Cutting a C₁₈H₁₄ anion with three hexagons into fragments: lower bounds in the Hubbard model

The neutral parent is C₁₈H₁₄, with the SMILES C=Cc1cccc2cc3cccc(C=C)c3cc12. Its 18 carbons, numbered in that order, have one π orbital each, and the 20 bonds are 1–2–…–15, 16–17–18, 3–18, 7–18, 9–16 and 13–16. The Hamiltonian is H = −t Σ hᵢⱼ + U Σ nᵢ↑nᵢ↓, where hᵢⱼ = Σσ (c†ᵢσ cⱼσ + h.c.) hops along a bond. Here t = 1 and U = 4, so energies are in units of t.

We bound E₀, the lowest energy of this finite lattice model with 19 π electrons, using interacting pieces of at most six atoms.

Bounds are rounded outwards (lower ones down, upper ones up). Gaps and percentages come from the printed numbers.

From above, the best determinant found gives −6.079 and a matrix-product state of bond dimension 200 gives E₀ ≤ −8.570, with a hopping energy of −19.6. For a lower bound, put xᵢ = nᵢ − 1 and qᵢ = xᵢ²/2. Since Σxᵢ = 1, the on-site terms equal 4Σqᵢ + 2, and any multiple μ(Σxᵢ − 1) can be subtracted. If H is cut into pieces, E₀ is at least the sum of their lowest eigenvalues, each taken over all electron numbers N and spins S (Anderson's bound).

Start with the hexagons with linking pieces. A linking piece is a bond that those rings miss, with its neighbours if that makes at most six. Each term is shared equally among those of the five pieces that contain it. Here μ = 1.2, which leaves a constant of 3.2. Like pieces share a row.

piece | how many | N, S | energy ≥
−(h₁₂ + h₂₃) − 0.5(h₃₄ + h₃,₁₈) + 4(q₁ + q₂) + 2(q₃ + q₄) + (4/3)q₁₈ − 1.2(x₁ + x₂) − 0.6(x₃ + x₄) − 0.4x₁₈ | 2 | 6, 0 | −1.994
−0.5(h₃₄ + h₃,₁₈ + h₇,₁₈) − (h₄₅ + h₅₆ + h₆₇) + 2(q₃ + q₄ + q₇) + 4(q₅ + q₆) + (4/3)q₁₈ − 0.6(x₃ + x₄ + x₇) − 1.2(x₅ + x₆) − 0.4x₁₈ | 2 | 6, 0 | −3.201
−(h₇₈ + h₈₉ + h₁₆,₁₇ + h₁₇,₁₈) − 0.5(h₇,₁₈ + h₉,₁₆) + 2(q₇ + q₉) + 4(q₈ + q₁₇) + (4/3)(q₁₆ + q₁₈) − 0.6(x₇ + x₉) − 1.2(x₈ + x₁₇) − 0.4(x₁₆ + x₁₈) | 1 | 6, 0 | −3.905

So E₀ ≥ 3.2 − 2×1.994 − 2×3.201 − 3.905 = −11.095. The pieces' ground states disagree: ⟨h₃,₁₈⟩ is 1.00 in {1, 2, 3, 4, 18} but 1.38 in {3, 4, 5, 6, 7, 18} (the symmetry-averaged trial state has 0.89), and ⟨q₃⟩ is 0.122 in {3, 4, 5, 6, 7, 18} but 0.208 in {1, 2, 3, 4, 18} (the trial state has 0.144). Moving a little of a term to the piece where it contributes the higher energy raises the sum.

The next table tunes the shares, then adds a free-electron piece that spans the whole graph (its minimum is −Σ|one-electron levels|), and then lets overlapping pieces trade terms Sᵢ·Sⱼ, xᵢxⱼ and longer hops that cancel in the sum. Each entry has its own tuned μ. A piece that lies inside a larger one is dropped.

pieces | how many | atoms in each | equal | tuned | free piece | trades | gap/hopping energy | seconds
bonds | 20 | 2 | −22.21 | −21.99 | −15.97 | −15.97 | 38% | 2.2
stars (an atom and its neighbours) | 16 | 3–4 | −12.56 | −11.18 | −11.18 | −11.06 | 13% | 4.0
connected triples | 28 | 3 | −14.41 | −13.18 | −12.68 | −12.40 | 20% | 6.5
hexagons with linking pieces | 5 | 5–6 | −11.04 | −10.67 | −10.65 | −10.37 | 9.2% | 9.4
connected sets of four | 46 | 4 | −14.24 | −10.90 | −10.90 | −10.58 | 10% | 21
bonds with all their neighbours | 18 | 4–6 | −12.47 | −10.42 | −10.42 | −10.06 | 7.6% | 32

For the bonds with all their neighbours, the three steps remove 53%, 0% and 9% of the equal shares' gap.

Here is a whole certificate on the bonds with all their neighbours, with the shares from the column “tuned” rounded. Here μ = 0.8, which leaves a constant of 2.8. Two pieces are left with no terms. Copies are images under the twofold symmetry of H. A piece's slack is its mean in the symmetry-averaged trial state less its bound.

piece | copies | N, S | energy ≥ | slack
−h₁₂ − 0.95h₂₃ − 0.55h₃₄ − 0.45h₃,₁₈ + 4q₁ + 3.95q₂ + 2.95q₃ + 0.75q₄ + 0.3q₁₈ − 0.8(x₁ + x₂) − 0.45x₃ − 0.2x₄ − 0.1x₁₈ | 2 | 6, 0 | −1.934 | 0.204
−0.05(h₂₃ + h₃₄ + h₇,₁₈) − 0.1(h₃,₁₈ + h₁₇,₁₈) + 0.05q₂ + 0.35q₃ + 0.1(q₄ + q₁₇) + 0.4q₁₈ − 0.05(x₃ + x₁₈) | 2 | 6, 0 | −0.235 | 0.053
−0.4h₃₄ − 0.9h₄₅ − 0.6h₅₆ + 0.4q₃ + 3.05q₄ + 3.35q₅ + 0.9q₆ − 0.25x₃ − 0.55(x₄ + x₅) − 0.3x₆ | 2 | 4, 0 | −1.304 | 0.170
−0.05(h₃,₁₈ + h₆₇ + h₇₈ + h₁₇,₁₈) − 0.1h₇,₁₈ + 0.05(q₃ + q₆ + q₁₇) + 0.25q₇ + 0.1q₈ + 0.3q₁₈ − 0.05(x₇ + x₁₈) | 2 | 6, 0 | −0.206 | 0.040
−0.4h₃,₁₈ − 0.35h₇,₁₈ − 0.2h₁₆,₁₇ − 0.65h₁₇,₁₈ + 0.25q₃ + 0.15(q₇ + q₁₆) + 1.85q₁₇ + 2.5q₁₈ − 0.05(x₃ + x₇) − 0.1x₁₆ − 0.4x₁₇ − 0.45x₁₈ | 2 | 6, 0 | −1.073 | 0.197
−0.1h₄₅ − 0.15h₅₆ − 0.05h₆₇ + 0.1q₄ + 0.5(q₅ + q₆) + 0.05q₇ − 0.05(x₄ + x₆ + x₇) − 0.1x₅ | 2 | 5, 1/2 | −0.231 | 0.046
−0.25h₅₆ − 0.7h₆₇ − 0.55h₇₈ − 0.35h₇,₁₈ + 0.15q₅ + 2.3q₆ + 2.45q₇ + 0.85q₈ + 0.25q₁₈ − 0.15x₅ − 0.4(x₆ + x₇) − 0.2x₈ − 0.05x₁₈ | 2 | 6, 1 | −1.219 | 0.200
−0.2h₆₇ − 0.3h₇₈ − 0.15h₇,₁₈ − 0.1h₈₉ + 0.25q₆ + 1.05(q₇ + q₈) + 0.05q₉ + 0.1q₁₈ − 0.05(x₆ + x₉) − 0.2(x₇ + x₈) | 2 | 5, 1/2 | −0.485 | 0.092

So E₀ ≥ 2.8 − 2×1.934 − 2×0.235 − 2×1.304 − 2×0.206 − 2×1.073 − 2×0.231 − 2×1.219 − 2×0.485 = −10.574. The slacks of all copies add up to 2.004, which is this certificate's gap, and 20% of that lies in the piece on {1, 2, 3, 4, 18} and its image. The best entry in the table of all the cuts gives −10.06 ≤ E₀ ≤ −8.570.